Dicke model of 20 + 20 qubits

Qubits with Pauli matrices X, Y, Z form groups of N = 20 and 20, and Σₛ sums over group s. They couple to an untruncated mode through q = a + a† and yₛ = ΣₛXᵢ/√Nₛ. In units of a's quantum,
H = a†a + 0.125Σ₁Zᵢ + Σ₂Zᵢ + 0.2qy₁ + 0.5qy₂.
Enclose the ground energy E over all spin sectors, and ⟨q²⟩.

Bounds are rounded outwards (lower ones down, upper ones up), and product states' energies are rounded up. Gaps come from the printed numbers.

With |A|² = A†A, a†a = |a − a†|²/4 + q²/4 − 1/2, so the commuting coordinates x = (q, y₁, y₂) have the potential xᵀKx/4, with K = [1, 0.4, 1; 0.4, 0, 0; 1, 0, 0]. The qubits' splittings are Δ = 0.25, 2. If each group were an oscillator (Holstein–Primakoff), the squared frequencies would be the eigenvalues of diag(1, 0.25, 2)(K + diag(0, 0.25, 2)), so z³ − 5.0625z² + 2.2725z + 0.035 = 0 and z ≈ −0.0149, 0.515, 4.56. A negative root means that ⟨X⟩ = 0 is unstable at large N, so there is no estimate. A product state with ⟨X⟩ = 0.598, 0.227, and each mode in its best Gaussian state, gives E ≤ −22.568. Ritz's method on 7936 permutation-symmetric states about ⟨X⟩ = 0 gives E ≤ −22.725, a gain of C ≈ 0.157.

From below, subtract |A|²/4 for one operator A on each mode and each qubit, as if the ground state were a Gaussian in x.
For a: A = (a − a†) + 0.842q + 0.499y₁ + 0.369y₂. Its commutator leaves (0.842 − 1)/2 = −0.079.
For a qubit of group 1: A = −icY + 0.56(X − y₁/√20) + (0.195q + 0.218y₁ − 0.036y₂)/√20. Its own X has the weight 0.56 + (0.218 − 0.56)/20 = 0.5429, so c = 0.25/0.5429 ≈ 0.46049 makes the commutator supply 0.125Z. In the sum over the group, Σ(X − y/√N)² = N − y² and its cross terms cancel, so the group costs 20(c² + 0.56²)/4 ≤ 2.629.
For a qubit of group 2: A = −icY + 1.437(X − y₂/√20) + (0.501q − 0.127y₁ + 1.387y₂)/√20. Its own X has the weight 1.437 + (1.387 − 1.437)/20 = 1.4345, so c = 2/1.4345 ≈ 1.394214, and the cost is 20(c² + 1.437²)/4 ≤ 20.045.
Let W's rows be the linear forms in x that end each A. What is left of K is
K + diag(0, 0.56², 1.437²) − WᵀW = [0.00201, 0.000959, 0.001435; 0.000959, 0.000946, −0.000134; 0.001435, −0.000134, 0.003743].
That is positive semidefinite, with the nonzero pivots 0.0020, 4.9e-4, 0.0013, so E ≥ −0.079 − 2.629 − 20.045 = −22.753.

With more digits, and with parts of W left out:
restriction | lower bound | gap/C | time
no x in the mode's A (adiabatic) | −23.069 | 2.2 | 10 ms
W diagonal | −23.859 | 7.2 | 10 ms
no q in the qubits' A | −22.942 | 1.4 | 10 ms
no y in the mode's A | −23.020 | 1.9 | 10 ms
no restriction | −22.750 | 0.16 | 10 ms

Re-optimized squares give H + 0.05q² ≥ −22.604 and H − 0.01q² ≥ −22.811. Subtracting E ≤ −22.725 and dividing shows 2.42 ≤ ⟨q²⟩ ≤ 8.6 in the ground state, where a's vacuum has 1.

With one thing changed, and C taken afresh in each row:
change | product state's ⟨X⟩ | its energy | oscillator estimate | E | gap/C
mode–qubit couplings × 0.25 | 0, 0 | −22.5000000 | −22.5073407 | [−22.5073388, −22.5073376] | 1.6e-4
× 0.5 | 0, 0 | −22.500000 | −22.531209 | [−22.531162, −22.531144] | 5.8e-4
× 0.75 | 0, 0 | −22.50000 | −22.58054 | [−22.58002, −22.57982] | 0.0025
× 1.5 | 0.974, 0.801 | −28.486 | unstable | [−28.639, −28.540] | 1.8
× 2 | 0.993, 0.936 | −42.883 | unstable | [−42.999, −42.903] | 4.8
each N × 4 | 0.598, 0.227 | −90.273 | unstable | [−90.456, −90.410] | 0.34
each N × 20 | 0.598, 0.227 | −451.366 | unstable | [−451.550, −451.502] | 0.35